A trapped atom with Weyl spin–orbit coupling

A spin-½ particle in three continuum dimensions has H = ½p² + ½r² + 2σ·p, with Pauli matrices σ and ħ = m = 1. Enclose E, the lowest level of total angular momentum J = 1/2.

Bounds, including intermediate ones, are rounded outwards (lower ones down, upper ones up). Relative gaps and percentages come from the printed numbers.

The oscillator states (n, ℓ) in this sector have ℓ = 0 or 1, and energy 2n + ℓ + 3/2. The term in σ·p joins (n, 0) to (n, 1), with the squared element 4(n + 3/2), and (n, 1) to (n + 1, 0), with 4(n + 1). The sector is a chain with energies aᵢ and bonds bᵢ from i to i + 1:
i | n, ℓ | aᵢ | bᵢ²
0 | 0, 0 | 1.5 | 6
1 | 0, 1 | 2.5 | 4
2 | 1, 0 | 3.5 | 10
3 | 1, 1 | 4.5 | 8
4 | 2, 0 | 5.5 | 14
5 | 2, 1 | 6.5 | 12
6 | 3, 0 | 7.5 | 18
7 | 3, 1 | 8.5 | 16
8 | 4, 0 | 9.5 | 22
9 | 4, 1 | 10.5 | 20
10 | 5, 0 | 11.5 | 26
11 | 5, 1 | 12.5 | 24
12 | 6, 0 | 13.5 | 30
13 | 6, 1 | 14.5 | 28

Since H = ½(p + 2σ)² + ½r² − 6, the diamagnetic inequality gives H ≥ 1.5 − 6 = −4.5.

Cutting the chain gives upper bounds. For lower bounds, Cauchy–Schwarz trades each bond b of the tail for shifts −w and −b²/w of its two sites. If the tail then stays above ε, there are at most as many levels below ε as negative pivots dᵢ = aᵢ − ε − bᵢ²/dᵢ₊₁.

Keep 6 sites, with w alternating between 2 and 2.3 from b₅ on. Site 6 becomes 7.5 − 2.3 − 12/2 ≥ −0.800, and site 7 becomes 8.5 − 2 − 18/2.3 ≥ −1.327. Every two sites these rise by 0 and 0.26. At ε = −1.329:
  d₅ = 7.829 − 2 ≈ 5.829
  d₄ = 6.829 − 14/5.829 ≈ 4.427
  d₃ = 5.829 − 8/4.427 ≈ 4.022
  d₂ = 4.829 − 10/4.022 ≈ 2.34267
  d₁ = 3.829 − 4/2.34267 ≈ 2.12155
  d₀ = 2.829 − 6/2.12155 ≈ 0.00088
With no negative pivots, E ≥ −1.329. The plain cut at ε = −1.298 has
  d₅ = 7.798
  d₄ = 6.798 − 14/7.798 ≈ 5.0027
  d₃ = 5.798 − 8/5.0027 ≈ 4.1989
  d₂ = 4.798 − 10/4.1989 ≈ 2.4164
  d₁ = 3.798 − 4/2.4164 ≈ 2.14264
  d₀ = 2.798 − 6/2.14264 ≈ −0.0023
With one negative pivot, E ≤ −1.298.

Keep 12 sites, with w alternating between 2 and 2.2 from b₁₁ on. Site 12 becomes 13.5 − 2.2 − 24/2 ≥ −0.7000000, and site 13 becomes 14.5 − 2 − 30/2.2 ≥ −1.1363637. Every two sites these rise by 0 and 0.18. At ε = −1.3248886:
  d₁₁ = 13.8248886 − 2 ≈ 11.8248886
  d₁₀ = 12.8248886 − 26/11.8248886 ≈ 10.6261364
  d₉ = 11.8248886 − 20/10.6261364 ≈ 9.94273696
  d₈ = 10.8248886 − 22/9.94273696 ≈ 8.61221818
  d₇ = 9.8248886 − 16/8.61221818 ≈ 7.96706293
  d₆ = 8.8248886 − 18/7.96706293 ≈ 6.565586752
  d₅ = 7.8248886 − 12/6.565586752 ≈ 5.997176858
  d₄ = 6.8248886 − 14/5.997176858 ≈ 4.490456861
  d₃ = 5.8248886 − 8/4.490456861 ≈ 4.043332681
  d₂ = 4.8248886 − 10/4.043332681 ≈ 2.351681276
  d₁ = 3.8248886 − 4/2.351681276 ≈ 2.123977834
  d₀ = 2.8248886 − 6/2.123977834 ≈ 0.00000036
With no negative pivots, E ≥ −1.3248886. The plain cut at ε = −1.3248841 has
  d₁₁ = 13.8248841
  d₁₀ = 12.8248841 − 26/13.824884 ≈ 10.944217
  d₉ = 11.8248841 − 20/10.944217 ≈ 9.997435
  d₈ = 10.8248841 − 22/9.997435 ≈ 8.6243197
  d₇ = 9.8248841 − 16/8.6243197 ≈ 7.9696653
  d₆ = 8.8248841 − 18/7.9696653 ≈ 6.56631999
  d₅ = 7.8248841 − 12/6.56631999 ≈ 5.997376452
  d₄ = 6.8248841 − 14/5.997376452 ≈ 4.490530052
  d₃ = 5.8248841 − 8/4.490530052 ≈ 4.043357218
  d₂ = 4.8248841 − 10/4.043357218 ≈ 2.351691785
  d₁ = 3.8248841 − 4/2.351691785 ≈ 2.123980935
  d₀ = 2.8248841 − 6/2.123980935 ≈ −0.000000013
With one negative pivot, E ≤ −1.3248841.

In exact arithmetic, with gaps relative to the oscillator energy 1:
sites | first w | lower | upper | relative gap | seconds
1 | 3 | −1.6 | 1.6 | 3.2 | 0.02
2 | 2 | −1.6 | −0.4 | 1.2 | 0.03
3 | 2.6 | −1.37 | −0.90 | 0.47 | 0.03
4 | 2 | −1.37 | −1.15 | 0.22 | 0.03
5 | 2.5 | −1.335 | −1.248 | 0.087 | 0.04
6 | 2 | −1.329 | −1.298 | 0.031 | 0.04
8 | 2 | −1.3252 | −1.3225 | 0.0027 | 0.04
10 | 2 | −1.32490 | −1.32476 | 1.4e-4 | 0.04
12 | 2 | −1.3248886 | −1.3248841 | 4.5e-6 | 0.06
15 | 2.2 | −1.324888236 | −1.324888220 | 1.6e-8 | 0.04

The eigenstate's weights on sites 0 to 11 are about 0.2359, 0.3137, 0.2269, 0.1388, 0.0551, 0.0214, 0.0060, 0.0017, 3.6e-4, 8.1e-5, 1.4e-5 and 2.6e-6 (uncertified). Second-order perturbation theory from site 0 gives 1.5 − 6/1 ≈ −4.500, which is below the best lower bound by 318% of 1.

The lowest level at four values of J:
J | without σ·p | lower | upper
1/2 | 1.5 | −1.32489 | −1.32488
3/2 | 2.5 | −0.96247 | −0.96245
5/2 | 3.5 | −0.50001 | −0.49999
7/2 | 4.5 | 0.02666 | 0.02667
Of these, J = 1/2 is the lowest.